Combining N-representability conditions on a budget: 8 electrons in 8 orbitals of the molecule CC(N)C#N with its C2–C4 bond stretched to 3.05 Å

The molecule C₃H₆N₂ (SMILES CC(N)C#N, with its heavy atoms numbered from the left), with its C2–C4 bond stretched from 1.46 to 3.05 Å. Bond lengths in Å: C2–N3 1.46; C4–N5 1.14. We keep 8 electrons in 8 localized RHF/6-31G orbitals, and freeze the other 30. Filled in the mean field: 1 = σ(C2–N3), 2 = sp(C4), 3 = π(C4–N5), 4 = π′(C4–N5). Empty: 5 = π*(C2–N3), 6 = π*(C4–N5), 7 = π*′(C4–N5), 8 = σ*(C2–N3).

H = Σ h_pq E_pq + ½ Σ (pq|rs)(E_pq E_rs − δ_qr E_ps), where E_pq = a_p†a_q + b_p†b_q, and a and b annihilate up and down electrons. Our bounds are for this finite model, defined by these rounded integrals, with h_pq = h_qp, (pq|rs) = (qp|rs) = (rs|pq) and all others zero. Repulsion integrals under 5 were replaced by their mean field. All energies are in millihartree.
h11 = −2631, h22 = −2747, h33 = −2763, h44 = −2762, h55 = −2051, h66 = −2479, h77 = −2478, h88 = −1630, h12 = −1, h13 = −1, h15 = 14, h18 = −1, h23 = −1, h25 = 218, h26 = −10, h28 = −63, h36 = −89, h47 = −89, h56 = −6, h57 = 1, h58 = 19, h68 = −7
(11|11) = 738, (11|22) = 195, (11|33) = 128, (11|44) = 128, (11|55) = 464, (11|66) = 136, (11|77) = 136, (11|88) = 650, (22|22) = 549, (22|33) = 364, (22|44) = 364, (22|55) = 277, (22|66) = 424, (22|77) = 425, (22|88) = 206, (33|33) = 517, (33|44) = 475, (33|55) = 175, (33|66) = 519, (33|77) = 481, (33|88) = 133, (44|44) = 517, (44|55) = 175, (44|66) = 481, (44|77) = 519, (44|88) = 133, (55|55) = 513, (55|66) = 192, (55|77) = 192, (55|88) = 489, (66|66) = 553, (66|77) = 510, (66|88) = 142, (77|77) = 553, (77|88) = 142, (88|88) = 643
(15|15) = 25, (18|18) = 154, (23|23) = 27, (24|24) = 27, (25|25) = 58, (26|26) = 51, (27|27) = 51, (34|34) = 21, (36|36) = 154, (37|37) = 15, (46|46) = 15, (47|47) = 154, (56|56) = 5, (57|57) = 5, (58|58) = 42, (67|67) = 22
(11|12) = −16, (11|15) = −25, (11|18) = −63, (11|25) = 73, (11|26) = 5, (11|36) = 18, (11|47) = 18, (11|58) = 43, (22|12) = 7, (22|15) = 6, (22|18) = 18, (22|25) = −97, (22|28) = 16, (22|36) = 110, (22|47) = 110, (22|58) = −12, (33|12) = 5, (33|18) = 7, (33|25) = −69, (33|28) = 12, (33|36) = −48, (33|47) = −42, (33|58) = −6, (44|12) = 5, (44|18) = 7, (44|25) = −69, (44|28) = 12, (44|36) = −42, (44|47) = −48, (44|58) = −6, (55|15) = 17, (55|18) = 50, (55|25) = 67, (55|28) = −10, (55|36) = 34, (55|47) = 34, (66|12) = 6, (66|18) = 8, (66|25) = −86, (66|28) = 15, (66|36) = −14, (66|47) = −15, (66|58) = −8, (77|12) = 6, (77|18) = 8, (77|25) = −86, (77|28) = 15, (77|36) = −15, (77|47) = −14, (77|58) = −8, (88|12) = −14, (88|15) = −20, (88|18) = −12, (88|25) = 78, (88|28) = −11, (88|36) = 20, (88|47) = 20, (88|58) = 22
(12|15) = 6, (15|18) = 20, (15|58) = 6, (18|25) = 12, (18|28) = −12, (18|58) = −37, (23|26) = 36, (23|35) = −8, (23|56) = −11, (24|27) = 35, (24|45) = −8, (24|57) = −11, (25|28) = −10, (25|36) = −28, (25|47) = −28, (26|35) = −10, (26|56) = −16, (27|45) = −10, (27|57) = −16, (28|36) = 5, (28|47) = 5, (28|58) = 10, (34|67) = 19, (36|47) = 124, (37|46) = 15

What is the best lower bound on the energy E of the lowest singlet that we can find, if the conditions that we add to P, Q and G may cost 4000 in all? The variational 2-RDM (two-electron reduced density matrix) lower bound, or bootstrap, is a semidefinite program. Its unknowns are the one- and two-body moments (expectation values), and it minimizes ⟨H⟩ under conditions that the true state meets. The moments that it finds, the minimizer, need not be those of any state. They can be taken real, and averaged over spin rotations. We start with the sum rules ⟨N⟩ = 8, ⟨E_pq N⟩ = 8⟨E_pq⟩ and ⟨S²⟩ = 0, and with ⟨O†O⟩ ≥ 0 for every O that removes two electrons (the P condition), adds two (Q) or moves one (G).

For orbital 1, say, α1 = a1†a1, β1 = b1†b1, α1′ = 1 − α1, n1 = E11, and m1 = 2 − n1. A configuration lists the number of electrons in each orbital. The upper bound comes from a trial state, here the lowest singlet eigenvector, at −13124.761. Its main configurations, with their weights rounded down, are 22220000 90.3%, 22110110 2.1%, 22020200 1.6%, 22200020 1.6%, 21221000 1.0%, 20222000 0.68%. Numbers are computed in floating point unless they are called proved. Proved bounds are rounded outwards. Unproved energies and gains can be off by 1 in their last digit, as we round them so that they add up. Working uses the printed numbers, an expectation value given without working uses the unrounded moments, and a 0 may be a small number rounded.

P, Q and G give −13143.131, which leaves a gap of 18.370. We show a few of the moments, rounded, in units of 10⁻⁴. We mostly pick ones that differ a lot from the trial state's, or that a test below depends on.
moment | meaning | trial state | minimizer
m2 | holes in sp(C4) | 435 | 912
n5 | electrons in π*(C2–N3) | 376 | 1042
m1m2 | holes in σ(C2–N3) times holes in sp(C4) | 10 | 347
m1n5 | holes in σ(C2–N3) times electrons in π*(C2–N3) | 20 | 328
m1n8 | holes in σ(C2–N3) times electrons in σ*(C2–N3) | 242 | 303
E52 | an electron from sp(C4) to π*(C2–N3) | 1340 | 1331
E63E74 | electrons from π(C4–N5) to π*(C4–N5) and from π′(C4–N5) to π*′(C4–N5) | −2835 | −3269
Against the trial state, the minimizer changes the terms of H that move no electrons by +24.73. Among the others, it saves most on moving two electrons from π(C4–N5) and π′(C4–N5) to π*(C4–N5) and π*′(C4–N5) (−10.48), then an electron from sp(C4) to π*(C2–N3) (−6.45), then a pair from sp(C4) to π*′(C4–N5) (−5.72).
With K = n5 + n6 + n7 + n8 electrons excited, ⟨K(K − 1)⟩/⟨K⟩ would be 1 for double excitations alone. It is 1.11 in the trial state and 2.34 in the minimizer, whose excitations come in larger bunches.

Erdahl's T1 condition is ⟨O†O + OO†⟩ ≥ 0 for any sum O of products of three annihilators. The three-body terms cancel. T2 is like T1, but for products of a creator followed by two annihilators. The negative eigenvalues of the whole T1 matrix, over spin orbitals, add up to −6405 in those units, with most weight on products of the orbitals 158 (8%), 236 (6%), 247 (6%) and 178 (6%). Those of T2 add up to −27945, led by 7†47 (2%), 6†36 (2%), 5†47 (2%) and 5†36 (2%).

To find the numbered tests, we scan thousands of simple inequalities at the minimizer, and pick a few that it breaks, favouring short ones with a large estimated gain.

(1) X = α5 + α8 + β8 − α1′ − β1′ takes integer values, so X(X − 1) ≥ 0.
⟨½X(X − 1)⟩ = ⟨α1′ + β1′ + α1′β1′ − α1′α5 − β1′α5 − α1′α8 − β1′α8 − α1′β8 − β1′β8 + α5α8 + α5β8 + α8β8⟩ = 92 + 92 + 91 − 80 − 84 − 76 − 75 − 75 − 76 + 1 + 9 + 81 = −100, which is impossible. The trial state gives 4.9.

(2) This tests the spins and occupations of σ(C2–N3), π*(C2–N3) and σ*(C2–N3) with the T1 operators u = a1a5b8 and v = a1b5a8, writing (u,v) for ⟨u†v + vu†⟩.
(u,u) = ⟨α1α5β8 + α1′α5′β8′⟩ = ⟨α1′ − α1′α5 − α1′β8 + α5β8⟩ = 92 − 80 − 75 + 9 = −54, which is already impossible
(v,v) = ⟨α1β5α8 + α1′β5′α8′⟩ = ⟨α1′ − α1′β5 − α1′α8 + β5α8⟩ = 92 − 84 − 76 + 9 = −59, which is already impossible
(u,v) = ⟨−a5†b8†b5a8⟩ = −8
For O = u + v, (O,O) = −54 + (−59) + 2(−8) = −129, which is impossible. The trial state gives 1.5.

(3) This tests the spins and occupations of σ(C2–N3), sp(C4) and σ*(C2–N3) with the T2 operators u = b2†b1a8, v = a2†a1a8 and w = b2†b1a5.
(u,u) = ⟨β1β2′α8 + β1′β2α8′⟩ = ⟨β1′ − β1′β2′ − β1′α8 + β2′α8⟩ = 92 − 85 − 75 + 13 = −55, which is already impossible
(v,v) = ⟨α1α2′α8 + α1′α2α8′⟩ = ⟨α1′ − α1′α2′ − α1′α8 + α2′α8⟩ = 92 − 85 − 76 + 16 = −53, which is already impossible
(w,w) = ⟨β1β2′α5 + β1′β2α5′⟩ = ⟨β1′ − β1′β2′ − β1′α5 + β2′α5⟩ = 92 − 85 − 84 + 284 = 207
(u,v) = ⟨a1†b2†b1a2⟩ = 3
(u,w) = ⟨−a8†a5β1′ + a8†a5β2′⟩ = −6 + (−38) = −44
(v,w) = 0
For O = 5u − 3v + w, (O,O) = 25(−55) + 9(−53) + 207 − 30(3) + 10(−44) − 6(0) = −2175, which is impossible. The trial state gives 167.

(4) X = β5 + β8 − α1′ takes integer values, so X(X − 1) ≥ 0.
⟨½X(X − 1)⟩ = ⟨α1′ − α1′β5 − α1′β8 + β5β8⟩ = 92 − 84 − 75 + 1 = −66, which is impossible. The trial state gives 1.5.

Three sets in braces give the orbitals for each of O's three factors. Doublet or quartet limits O to that spin. We can ask that a few orbitals have a positive reduced density matrix, with only the electron numbers and spins that the other orbitals can complete. Its higher moments are new unknowns, shared with any other condition on those orbitals.
A condition's cost is its number of Lagrange multipliers: one for an equation or inequality, and r(r + 1)/2 for each spin block with r rows, which makes 6304 for P, Q and G. Its least eigenvalue is that of its matrix at the current minimizer, in the moments' units, with a row for each distinct product of operators. Its gain is the rise in the bound when we add it and solve again. A density matrix has a row for each allowed state. Higher moments are chosen to make the least eigenvalue as large as possible, even where kept conditions share them.
These are the candidates, each tried on its own. Some come from the tests. The others are of types drawn at random, with any orbitals picked from many choices for a large estimated gain, at this minimizer or at the one with another candidate added.
condition | cost | least eigenvalue | gain
(a) (1) alone | 1 | – | 2.987
(b) density matrix of {1,2,5,8} | 945 | −1.7 | 7.138
(c) density matrix of {1,2,3,8} | 945 | −1.2 | 2.684
(d) density matrix of {2,4,5,7} | 945 | −4.7 | 4.321
(e) quartet T2 on {2,4,5,6}†{2,4,5,6,7}{3,4,5,6,7} | 1830 | −123 | 6.811
(f) doublet T2 on {2,3,5,6}†{3,5,6}{2,3,5,6} | 1830 | −171 | 1.764
(g) T2 on {2,3,5,6}†{2,3,6}{2,5,6} | 1896 | −163 | 2.959
(h) T2 on {2,3,4,6}†{2,4}{2,4,5,6,7} | 2486 | −90 | 2.074

Do the gains add? We try some pairs.
conditions | cost | sum of their gains | gain together
(a) and (d) | 946 | 7.308 | 7.426
(a) and (g) | 1897 | 5.946 | 6.137
(a) and (h) | 2487 | 5.061 | 5.756
(b) and (d) | 1890 | 11.459 | 10.558
(b) and (e) | 2775 | 13.949 | 11.579
(b) and (f) | 2775 | 8.902 | 8.784
(c) and (d) | 1890 | 7.005 | 6.574
(c) and (h) | 3431 | 4.758 | 4.945
(d) and (f) | 2775 | 6.085 | 6.981
(d) and (g) | 2841 | 7.280 | 8.234
(e) and (f) | 3660 | 8.575 | 7.002
(f) and (g) | 3726 | 4.723 | 2.961
Of these pairs, (b) and (e) overlap most, by 2.370. (d) and (g) help each other most, by 0.954.

These are all the combinations that fit the budget and leave no room for another candidate.
conditions | cost | sum of their gains | gain together
(a), (b), (c) and (d) | 2836 | 17.130 | 10.582
(a), (b), (c) and (e) | 3721 | 19.620 | 11.778
(a), (b), (c) and (f) | 3721 | 14.573 | 8.847
(a), (b), (c) and (g) | 3787 | 15.768 | 9.205
(a), (b), (d) and (e) | 3721 | 21.257 | 13.120
(a), (b), (d) and (f) | 3721 | 16.210 | 13.110
(a), (b), (d) and (g) | 3787 | 17.405 | 13.003
(a), (b) and (h) | 3432 | 12.199 | 9.186
(a), (c), (d) and (e) | 3721 | 16.803 | 11.212
(a), (c), (d) and (f) | 3721 | 11.756 | 10.387
(a), (c), (d) and (g) | 3787 | 12.951 | 10.907
(a), (c) and (h) | 3432 | 7.745 | 6.369
(a), (d) and (h) | 3432 | 9.382 | 8.097
(a), (e) and (f) | 3661 | 11.562 | 9.321
(a), (e) and (g) | 3727 | 12.757 | 9.417
(a), (f) and (g) | 3727 | 7.710 | 6.139
We keep (a), (b), (d) and (e). Adding up the separate gains would have made the same choice.

The gap is now 5.250. What is still wrong with the minimizer?
moment | meaning | trial state | minimizer
m2m3 | holes in sp(C4) times holes in π(C4–N5) | 84 | 280
m2n6 | holes in sp(C4) times electrons in π*(C4–N5) | 140 | 364
m3n8 | holes in π(C4–N5) times electrons in σ*(C2–N3) | 10 | 127
n6n8 | electrons in π*(C4–N5) times electrons in σ*(C2–N3) | 10 | 118
E63E74 | electrons from π(C4–N5) to π*(C4–N5) and from π′(C4–N5) to π*′(C4–N5) | −2835 | −3146
Against the trial state, the minimizer changes the terms of H that move no electrons by +9.75. Among the others, it saves most on moving two electrons from π(C4–N5) and π′(C4–N5) to π*(C4–N5) and π*′(C4–N5) (−7.51).
⟨K(K − 1)⟩/⟨K⟩ is 1.41, against 1.11 in the trial state.

The negative eigenvalues of T1 add up to −1154, led by 138 (16%), 148 (8%), 256 (6%) and 367 (5%). Those of T2 add up to −4868, led by 6†18 (4%), 3†25 (4%), 6†36 (2%) and 3†36 (2%).

(5) This tests the spins and occupations of σ(C2–N3), π(C4–N5) and σ*(C2–N3) with the T1 operators u = a1a3b8 and v = b1a3a8.
(u,u) = ⟨α1α3β8 + α1′α3′β8′⟩ = ⟨β8 + α1′α3′ − α1′β8 − α3′β8⟩ = 72 + 2 − 61 − 29 = −16, which is already impossible
(v,v) = ⟨β1α3α8 + β1′α3′α8′⟩ = ⟨α8 + β1′α3′ − β1′α8 − α3′α8⟩ = 72 + 9 − 61 − 34 = −14, which is already impossible
(u,v) = ⟨−a1†b8†b1a8⟩ = −2
For O = u + v, (O,O) = −16 + (−14) + 2(−2) = −34, which is impossible. The trial state gives 8.8.

(6) X = α1′ + β1′ + β6 − α8 − β8 takes integer values, so X(X − 1) ≥ 0.
⟨½X(X − 1)⟩ = ⟨α8 + β8 + α1′β1′ + α1′β6 + β1′β6 − α1′α8 − β1′α8 − α1′β8 − β1′β8 − β6α8 − β6β8 + α8β8⟩ = 72 + 72 + 64 + 2 + 2 − 63 − 61 − 61 − 63 − 29 − 31 + 60 = −36, which is impossible. The trial state gives 10.6.

T2′ extends T2 by letting each of its two squares add its own single annihilators, on any of the same orbitals, to O.
Leaving out each addition in turn would lose 0.000, 2.308, 1.541 and 2.562. So (1) could now be dropped. For comparison, P, Q and G would leave 3.925 with all of T1 at a cost of 15792, or 1.042 with all of T2′ at a cost of 164856.

For the conditions that we kept, the Lagrange multipliers write H as a constant plus terms with nonnegative expectation values (a sum-of-squares certificate, too long to print). Rounding them and the trial state, checking in exact arithmetic and rounding the result outwards proves −13130.012 ≤ E ≤ −13124.760.
Evaluating the certificate in the trial state shows where the remaining gap is, rounded so as to add up: 0.411 in P, 0.311 in Q, 3.033 in G, 0.063 in the density matrix of {1,2,5,8}, 0.504 in the density matrix of {2,4,5,7} and 0.928 in quartet T2 on {2,4,5,6}†{2,4,5,6,7}{3,4,5,6,7}. The other condition has under 0.001.